Bounds on the strength of the ²A₁ → ²B₁ line of LiBe

LiBe has a bond of 2.57 Å, with z pointing from Li to Be. Ĥ is the Coulomb Hamiltonian of 3 electrons in all 26 cc-pVDZ orbitals outside a frozen core of 4 electrons, where Hartree–Fock (ROHF) fills 3σ² 4σ¹. Its rounded integrals define a finite-basis problem, not the continuum one. Energies are in mEh, with totals counted from E(ROHF) = −22.003 Eh. The lowest spin-averaged Fock levels are 3σ −287 (61% on Be), 4σ −53 (82% on Be), 5σ 20 (88% on Li), 1π 29 (88% on Li), 6σ 81 and 2π 105. Percentages are uncertified weights of orbitals on atoms and, below, of vectors in excitations i → a of the ROHF determinant (only the largest are listed).

ψ₀ is the lowest of 1628 ²A₁ states and ψ₁ the lowest of 1462 ²B₁ states (in C₂v), ω above it. In the full point group, either may be one component of a degenerate level. Bound T = |⟨ψ₁|Σx|ψ₀⟩|, with the sum over electrons, in bohr, and this component's oscillator strength f = ⅔ωT² (ω in Eh), given sharp floors under the next level of each symmetry. The trial pairs φ₀, φ₁ start from the determinant with ROHF's occupations and its best combination of single excitations (rank 0/1), and are improved by the Ritz method in their Krylov spaces. Bounds are rounded outwards. Widths are taken from the printed bounds; other table entries, intermediate steps and diagnostics use unrounded values.

As exceptions, the bounds on f, the wavelength and the rate come from the printed ones on T and ω. The sines s₀ and s₁ and the margin e are rounded up, and the percentage after “at least” down.

ψ₁ is 50% 4σ → 1π, 29% 4σ → 2π and 7.5% 3σ → 1π. The second levels, rounded down and proved by untimed Cholesky factorizations, are β = −10 for ²A₁ (60% 4σ → 5σ) and 38 for ²B₁ (41% 4σ → 2π). Filling the highest eigenvalues of x in these orbitals, 4.51 and 2.98, with 3 electrons gives ‖Σx‖ ≤ 12.0.

A trial state with mean energy E and spread σ is within an angle tan θ ≤ σ/(β − E) of its target; call the resulting sines s₀ and s₁. Let t = |⟨φ₁|Σx|φ₀⟩|, and let Δ_j = √(‖Σx φ_j‖² − t²) be the size of whatever else the operator makes of φ_j. Splitting each ψ along and across its φ, Cauchy–Schwarz puts T within e = s₁Δ₀ + s₀Δ₁ + s₀s₁‖Σx‖ of t cos θ₀ cos θ₁.

At Krylov 12, tan θ₀ ≤ 6.063/(−10 + 54.017) and tan θ₁ ≤ 1.102/(38 + 26.687), so s₀ = 0.137 and s₁ = 0.0171. There t = 0.6056, Δ₀ = 2.59 (31% 3σ → 1π and 24% 4σ → 2π) and Δ₁ = 2.73 (19% 4σ → 6σ and 16% 3σ 4σ → 1π 2π). So e = 0.0171×2.59 + 0.137×2.73 + 0.137×0.0171×12.0 ≈ 0.45, and T lies between 0.9905×0.6056 − e and 0.6056 + e, in [0.15, 1.05]. Temple's corrections σ²/(β − E) are 0.835 and 0.0188, which put ω in [27.31, 28.17] about E₁ − E₀ = 27.330.
trial pair | dimensions | ms | t | Δ₀ | Δ₁ | s₀ | s₁ | T | ω | f
rank 0/1 | 1/18 | 0.4 | 0.3906 | 2.97 | 2.90 | no bound, as E > β | – | – | – | –
Krylov 2 | 2/2 | 9 | 0.3853 | 2.78 | 2.80 | 0.963 | 0.855 | [0, 16] | [−124, 367] | ≤ 63
Krylov 4 | 4/4 | 17 | 0.4051 | 2.57 | 2.73 | 0.610 | 0.343 | [0, 5.5] | [16, 49] | [0, 0.99]
Krylov 6 | 6/6 | 26 | 0.4419 | 2.54 | 2.74 | 0.391 | 0.106 | [0, 2.3] | [24.9, 33.4] | [0, 0.12]
Krylov 8 | 8/8 | 35 | 0.5044 | 2.56 | 2.74 | 0.374 | 0.0468 | [0, 1.9] | [26.3, 33.6] | [0, 0.081]
Krylov 12 | 12/12 | 52 | 0.6056 | 2.59 | 2.73 | 0.137 | 0.0171 | [0.15, 1.05] | [27.31, 28.17] | [0, 0.021]
Krylov 16 | 16/16 | 69 | 0.6215 | 2.60 | 2.72 | 0.0389 | 0.00543 | [0.49, 0.75] | [27.422, 27.491] | [0.0043, 0.0104]
Krylov 24 | 24/24 | 100 | 0.6193 | 2.60 | 2.72 | 0.000852 | 0.000254 | [0.6162, 0.6223] | [27.429, 27.430] | [0.00694, 0.00709]

At Krylov 24, 78% of e comes from the lower state's angle alone; the upper state is 65 below its β, and the lower one 44. T's interval, of first order in the errors, is 0.99% of its middle wide, while ω's, of second order, is 0.0036%. So in this model the line lies at 1661.0 to 1661.2 nm, and the rate of emission from ψ₁ into ψ₀ alone, 4ω³T²/3c³, is between 167000 and 172000 per second. The starting pair gives f = 0.00163, at least 76% too low.

Varying Li–Be, with new orbitals, Krylov 24 gives (omitting any geometry where the exact T or ω is too small, or ψ₁ is far from the starting φ₁):
Li–Be | upper state | s₀ | s₁ | T | ω
2.20 Å | 49% 4σ → 1π and 30% 4σ → 2π | 0.00157 | 0.000175 | [0.4078, 0.4171] | [14.946, 14.947]
2.57 Å | 50% 4σ → 1π and 29% 4σ → 2π | 0.000852 | 0.000254 | [0.6162, 0.6223] | [27.429, 27.430]
3.50 Å | 77% 4σ → 1π | 0.000232 | 0.00242 | [1.423, 1.438] | [53.328, 53.329]
4.10 Å | 76% 4σ → 1π and 10% 4σ → 3π | 9.70×10⁻⁵ | 0.00503 | [1.954, 1.978] | [63.171, 63.173]

So T rises at each step from 2.20 Å to 4.10 Å. The energy ω rises at each step from 2.20 Å to 4.10 Å.